The transverse-field Ising model on a polyhedron of 6 triangles and 2 pentagons, at Γ = 1

With Pauli matrices on 8 sites, H = C − Γ Σ Xᵢ and C = Σ J ZᵢZⱼ over 14 bonds:
J = −1 on 1–2, 1–3, 1–4, 2–3, 2–7, 3–4, 3–5, 4–5, 4–8, 5–6, 5–8, 6–7, 6–8, 7–8
Bound the lowest energy E₀.

Bounds are rounded outwards (lower ones down, upper ones up), and the values g(b) are rounded down before they are summed. Errors come from the printed bounds.

C is least, −14, in 2 configurations, such as all up. So −14 − 8×1 = −22 ≤ E₀ ≤ −14. Give each site half of its bonds' energy, of size at most ½Σ|J|. Xᵢ anticommutes with that, so E₀ ≥ −4×√(1² + 1.5²) − 4×√(1² + 2²) ≥ −16.156.

No off-diagonal element is positive, so E₀ ≥ min Hψ/ψ over configurations, for any ψ > 0 (Barta). Take ψ = r^(C/2) with r = 0.626. If flipping site i raises C by 2bᵢ, then Hψ/ψ = Σ g(bᵢ) with g(b) = −b/2 − 0.626ᵇ, which is at least −2.154 at b = 4, −1.746 at 3, −1.392 at 2, −1.126 at 1, −1 at 0, −1.098 at −1, −1.552 at −2, −2.577 at −3, −4.512 at −4. The worst configuration at each value of C:
C | configurations | down spins of the worst | Hψ/ψ
−14 | 2 | {} | 4g(4) + 4g(3) ≥ −15.6
−8 | 8 | {2} | 3g(4) + g(3) + g(2) + 2g(1) + g(−3) ≥ −14.429
−6 | 20 | {3} | g(4) + 2g(3) + 2g(2) + 2g(1) + g(−4) ≥ −15.194
−4 | 24 | {1,3} | g(4) + 2g(3) + g(2) + g(0) + 2g(−1) + g(−2) ≥ −11.786
−2 | 32 | {2,6} | g(4) + 3g(2) + g(1) + g(−1) + 2g(−3) ≥ −13.708
0 | 56 | {2,4} | g(3) + 2g(2) + g(1) + g(0) + g(−1) + g(−3) + g(−4) ≥ −14.843
2 | 58 | {1,2,4,5,6,7} | 4g(1) + 2g(0) + 2g(−4) ≥ −15.528
4 | 40 | {1,2,4,5,7} | 2g(1) + g(0) + 2g(−1) + 2g(−2) + g(−4) ≥ −13.064
6 | 16 | {2,4,6} | 3g(0) + 2g(−1) + 2g(−3) + g(−4) ≥ −14.862
So Barta's bound is E₀ ≥ −15.6.

The eigenvector certifies −15.17784 ≤ E₀ ≤ −15.17783. It has mean X ≈ 0.30, and weight ≈ 0.83 on the 2 minima of C. Optimized Barta and Rayleigh bounds, with sizes counted after symmetry, and errors from that upper end relative to the 1.17783 that it gains below −14:
  log ψ ∝ C (1 parameter): −15.589 (35%) and −14.940 (20%)
  a weight per bond (8 parameters): −15.489 (26%) and −14.962 (18%)
  + ZᵢZⱼ at distance 2 (15 parameters): −15.295 (9.9%) and −15.122 (4.7%)
  + all ZᵢZⱼ (16 parameters): −15.277 (8.4%) and −15.126 (4.4%)
  + any function of each bᵢ (22 parameters): −15.199 (1.8%) and −15.1691 (0.74%)
Minimizing ⟨H⟩ subject only to ⟨O†O⟩ ≥ 0 needs no enumeration. It gives −15.377 (17%; 52 moments) with O spanned by 1 and single Paulis, −15.377 (17%; 122 moments) with bond ZZ too and −15.188 (0.86%; 793 moments, 0.6 s) with all bond strings.

The two simple lower bounds at other fields, each retuned:
Γ | anticommutation ≥ | r | Barta ≥ | E₀ ≤
0.25 | −14.15 | 0.43 | −14.12 | −14.07
3 | −27.84 | 0.8338 | −26.76 | −25.58
10 | −81.24 | 0.9494 | −80.75 | −80.37